A quantum dot of four unit cubes in two layers

Layer 1:
A ·
B C

Layer 2:
· ·
D ·

Layers are stacked along z, with x to the right and y up the page. Bound the lowest eigenvalue λ of the continuum −∇² in the union of A to D, with ψ = 0 on its surface. How much does λ rise when one cube is removed?

Bounds, including those on each rise, are rounded outwards (lower ones down, upper ones up). Gaps and rises come from the printed bounds.

Enlarging the dot lowers λ, so the enclosing 2×2×2 box gives λ ≥ π²(1/4 + 1/4 + 1/4) ≥ 7.402. The ball of the same volume 4, with a radius just under 0.98475, lies lower too (Faber–Krahn), so λ ≥ π²/0.98475² ≥ 10.17. Along a wall-to-wall chord of length ℓ, the kinetic energy is at least π²/ℓ² per unit probability. Summed over the axis-parallel chords through a point, 1/ℓ² is 1/4 + 1/4 + 1/4 = 3/4 in B; 1/4 + 1 + 1 = 9/4 in A, C and D. So λ ≥ 3π²/4 ≥ 7.402.

A plane section, which costs at least its own lowest level (certified separately), can replace two of the chords. Each cube then pays for its section and for the chord normal to it.

normal | sections and their lower bounds | a cheapest cube | λ ≥
x | ABD 9.58; C 19.73 | B: 9.58 + π²/4 | 12.04
y | BCD 9.58; A 19.73 | B: 9.58 + π²/4 | 12.04
z | ABC 9.58; D 19.73 | B: 9.58 + π²/4 | 12.04

The inscribed 1×2×1 box AB gives λ ≤ 9π²/4 ≤ 22.21. A better trial state mixes the normalized ground states of three boxes, each extended by zero: u₁ on AB (1×2×1, level 22.21), u₂ on BC (2×1×1, level 22.21) and u₃ on BD (1×1×2, level 22.21). Where they overlap, (∫uᵢuⱼ, ∫∇uᵢ·∇uⱼ) is (0.360, 5.34) for u₁u₂, u₁u₃ and u₂u₃. These are rounded to the safe side, and ψ = u₁ + u₂ + u₃ has ∫ψ² ≥ 5.16 and ∫|∇ψ|² ≤ 98.67, so λ ≤ 19.13.

Hersch's method gives each shared face its own number p, and adds p∫ψ² over that face to the energy on one side and −p∫ψ² on the other, which changes nothing in total. Each cube then separates into intervals with these Robin coefficients at their ends (∞ at walls), and λ is at least the lowest cube's level. The table gives each interval's two coefficients and its ground state, with rounded constants and coordinates measured within the cube, and adds up the exact levels, each rounded down.

cube | x ends: ground state | y | z | level ≥
A | (∞, ∞): sin(πx) | (−2, ∞): sinh(1.92(1−y)) | (∞, ∞): sin(πz) | 9.86 − 3.67 + 9.86 = 16.05
B | (∞, 2): sin(2.29x) | (∞, 2): sin(2.29y) | (∞, 2): sin(2.29z) | 5.23 + 5.23 + 5.23 = 15.69
C | (−2, ∞): sinh(1.92(1−x)) | (∞, ∞): sin(πy) | (∞, ∞): sin(πz) | −3.67 + 9.86 + 9.86 = 16.05
D | (∞, ∞): sin(πx) | (∞, ∞): sin(πy) | (−2, ∞): sinh(1.92(1−z)) | 9.86 + 9.86 − 3.67 = 16.05

Hence λ ≥ 15.69, set by B, which beats the planes' 12.04. Subdividing tightens this. Each row below uses the optimal p on its grid for the lower bound, and Rayleigh–Ritz with piecewise triquadratic functions for the upper one. Graded parts grow as 1:3:5 from both ends.

parts per side | numbers p | functions | lower | upper | gap/upper | time
1 | 3 | 7 | 15.85 | 17.66 | 10% | 9 ms
2 equal | 60 | 135 | 16.20 | 17.32 | 6.5% | 20 ms
4 equal | 624 | 1519 | 16.61 | 17.17 | 3.3% | 0.1 s
4 graded | 624 | 1519 | 16.76 | 17.14 | 2.2% | 0.1 s
6 graded | 2268 | 5687 | 16.91 | 17.11 | 1.2% | 0.5 s

Removing a cube can only raise λ. The same method encloses the new level, here for two of the cubes, beside the (uncertified) probability that it held before. Rises are measured from [16.91, 17.11].

removed | probability | lower | upper | rise
A | 11% | 19.33 | 19.54 | 12% to 16%
B, which cuts off A and C | 67% | 29.60 | 29.65 | 72% to 76%